Bottom of the lowest band, from local energies, in a rectangular lattice with plane group p2mm

A particle in the infinite continuum has H = −∇² + V, where

V = 0.8 C₁ + C₂
C₁ = cos y
C₂ = cos x cos y

The coordinates are the phases bᵢ·r of the cell's reciprocal basis, so ∇² = ∂x² + 0.5∂y², with energies in units of ħ²b₁²/2m. Reciprocal vectors G = (h, j) have integer entries, and |G|² = h² + 0.5j². Bound the least energy E₀, which is measured from V's mean.

Bounds are rounded outwards (lower ones down, upper ones up). Percentages come from the printed numbers.

Term by term, V ≥ v = −(0.8×1 + 1×1) = −1.8. To improve on E₀ ≥ −1.8, write H = (∇ + ∇S)†·(∇ + ∇S) + ε, with S real and periodic. Here ε = V + ∇²S − |∇S|² is the local energy of exp(−S). The first term is nonnegative and annihilates exp(−S), so min ε ≤ E₀ ≤ max ε (Barta).

Build S from C₁ and C₂. Each symmetrized wave C below has −∇²C = tC, so its coefficient in ∇Cᵢ·∇Cⱼ is that in CᵢCⱼ times (tᵢ + tⱼ − t)/2.

wave | t | size at most
C₁ | 0.5 | 1
C₂ | 1.5 | 1
C₃ = cos x | 1 | 1
C₄ = cos 2y | 2 | 1
C₅ = cos x cos 2y | 3 | 1
C₆ = cos 2x | 4 | 1
C₇ = cos 2x cos 2y | 6 | 1

C₁² = 1/2 + (1/2) C₄, so |∇C₁|² = 1/4 − (1/4) C₄
C₁C₂ = (1/2) C₃ + (1/2) C₅, so ∇C₁·∇C₂ = (1/4) C₃ − (1/4) C₅
C₂² = 1/4 + (1/4) C₄ + (1/4) C₆ + (1/4) C₇, so |∇C₂|² = 3/8 + (1/8) C₄ − (1/8) C₆ − (3/8) C₇

For S = s₁C₁ + s₂C₂, ε has mean −0.25 s₁² − 0.375 s₂², and its terms include C₁ times 0.8 − 0.5 s₁ and C₂ times 1 − 1.5 s₂.

The coefficients 1.6 and 2/3 would make ∇²S cancel V. Tuned for a term-by-term estimate, S = 0.66 C₂ gives
ε = −0.16335 + 0.8 C₁ + 0.01 C₂ − 0.05445 C₄ + 0.05445 C₆ + 0.16335 C₇.
The waves add up to at most 1.0823 in size, so E₀ ≥ −1.246.

Tuned for the true minimum, S = 0.58 C₁ + 0.52 C₂ gives
ε = −0.1855 + 0.51 C₁ + 0.22 C₂ − 0.1508 C₃ + 0.0503 C₄ + 0.1508 C₅ + 0.0338 C₆ + 0.1014 C₇.
At (π/2, π), ε ≈ −0.780, and subdivision proves −0.826 ≤ ε ≤ 0.74 everywhere.

Since min ε is concave in S, it can be maximized numerically, and then proved by subdivision. The listed waves join S in order of their terms' sizes in the last ε above. The shortfall is measured from the upper end of −0.63291 ≤ E₀ ≤ −0.63290, which Ritz's method and a Schur complement give in 508 fully symmetric functions (the ground state is positive, so it has that symmetry).

waves in S | rounded coefficients of C₁, C₂ | E₀ ≥ | relative shortfall | time
C₁ and C₂ | 0.58, 0.52 | −0.826 | 31% | 17 ms
+ C₃, C₅ | 0.99, 0.49 | −0.725 | 15% | 32 ms
+ C₄, C₆, C₇ | 1.1, 0.38 | −0.671 | 6.0% | 74 ms
+ 7 more from the previous row's ε | 1.2, 0.41 | −0.644 | 1.8% | 0.2 s
+ 14 more from the previous row's ε | 1.3, 0.46 | −0.6345 | 0.25% | 1.0 s

Add one wave to C₁ and C₂ and optimize again. C₃ with a rounded coefficient of −0.34 gives E₀ ≥ −0.759 (removing 35% of the shortfall), C₄ with 0.053 gives −0.814 (6.2%), C₅ with 0.070 gives −0.767 (31%), C₆ with −0.020 gives −0.821 (2.6%) and C₇ with 0.027 gives −0.750 (39%).

Second-order perturbation theory gives −0.8²×(1/2)/0.5 − 1²×(1/4)/1.5 ≈ −0.8067, which is provably too low, by about 27% of |E₀|.